Bazley's bounds for two electrons on a 3-sphere, with truncated Coulomb repulsion

Two electrons on the surface of a 3-sphere in ℝ⁴ have H = −½(∇₁² + ∇₂²) + V, with V = 5/(0.5 + r) along the chord r, for unit radius. E is the second level of symmetry ³Dᵉ, whose states are functions of r times x₁y₁ − x₂y₂.

Bounds are rounded outwards (lower ones down, upper ones up). Gaps come from the printed numbers.

Write the state as f(r) times the free state with orbital momenta 0 and 2. On f, H = 4 + K + V, and means ⟨…⟩ have the weight r⁴(4 − r²)^(3/2) on [0, 2]. Here Krᵏ = ¼k(k + 8) rᵏ − k(k + 3) rᵏ⁻², so Kr² = −10 + 5r² and Kr⁴ = −28r² + 12r⁴. ⟨Krᵏ⟩ = 0 and ⟨r⟩ = μ = (4096/945)/π ≈ 1.379680 give ⟨r²⟩ = 2, ⟨r³⟩ = (24/11)μ, ⟨r⁴⟩ = 14/3, ⟨r⁵⟩ = (768/143)μ, ⟨r⁶⟩ = 12, ⟨r⁷⟩ = (2048/143)μ, ⟨r⁸⟩ = 33 and ⟨r⁹⟩ = (98304/2431)μ.

K has eigenfunctions f₀ = 1, f₁ = 1 − (1/2)r² and f₂ = 1 − (6/5)r² + (3/10)r⁴, at 0, 5 and 12, and ⟨f₁²⟩ = ⟨1 − r² + (1/4)r⁴⟩ = 1 − 2 + 7/6 = 1/6 and ⟨f₂²⟩ = ⟨1 − (12/5)r² + (51/25)r⁴ − (18/25)r⁶ + (9/100)r⁸⟩ = 1 − 24/5 + 238/25 − 216/25 + 297/100 = 1/20. If P projects on the first n, Schwarz's inequality gives Bazley's V ≥ P(PV⁻¹P)⁻¹P. K plus this smaller operator is an n × n matrix with all other levels untouched, so its levels are lower bounds. V⁻¹ = (0.5 + r)/5 needs
⟨f₀|0.5 + r|f₀⟩ = ⟨1/2 + r⟩ = 1/2 + μ
⟨f₀|0.5 + r|f₁⟩ = ⟨1/2 + r − (1/4)r² − (1/2)r³⟩ = 1/2 + μ − 1/2 − (12/11)μ = −(1/11)μ
⟨f₁|0.5 + r|f₁⟩ = ⟨1/2 + r − (1/2)r² − r³ + (1/8)r⁴ + (1/4)r⁵⟩ = 1/12 + (23/143)μ
⟨f₀|0.5 + r|f₂⟩ = ⟨1/2 + r − (3/5)r² − (6/5)r³ + (3/20)r⁴ + (3/10)r⁵⟩ = −(1/143)μ
⟨f₁|0.5 + r|f₂⟩ = ⟨1/2 + r − (17/20)r² − (17/10)r³ + (9/20)r⁴ + (9/10)r⁵ − (3/40)r⁶ − (3/20)r⁷⟩ = −(17/715)μ
⟨f₂|0.5 + r|f₂⟩ = ⟨1/2 + r − (6/5)r² − (12/5)r³ + (51/50)r⁴ + (51/25)r⁵ − (9/25)r⁶ − (18/25)r⁷ + (9/200)r⁸ + (9/100)r⁹⟩ = 1/40 + (2887/60775)μ.
Normalized, V⁻¹ ≈ [[0.3759, −0.06145, −0.008630], [−0.06145, 0.3663, −0.07187], [−0.008630, −0.07187, 0.3622]], which is inverted before rounding.
For n = 2, inverting and adding K gives [[2.735, 0.459], [0.459, 7.807]], with second eigenvalue 5.271 + √(2.536² + 0.459²) ≈ 7.848 < 12, so E − 4 ≥ 7.848.
For n = 3, inverting and adding K gives [[2.744, 0.492, 0.163], [0.492, 7.929, 0.593], [0.163, 0.593, 14.883]], with second eigenvalue 7.923 < 21, so E − 4 ≥ 7.922.

Rayleigh–Ritz in the same functions gives upper bounds. Here are the bounds on E − 4, with gaps relative to V's shift of this level, about 2.93.
n | lower | upper | gap
2 | 7.848 | 8.003 | 5.3%
3 | 7.922 | 7.939 | 0.58%
4 | 7.9317 | 7.9355 | 0.13%
8 | 7.93486 | 7.93497 | 0.0038%
16 | 7.9349574 | 7.9349592 | 6.1×10⁻⁵%
32 | 7.934959135 | 7.934959155 | 6.8×10⁻⁷%
Altogether 11.934959135 ≤ E ≤ 11.934959155.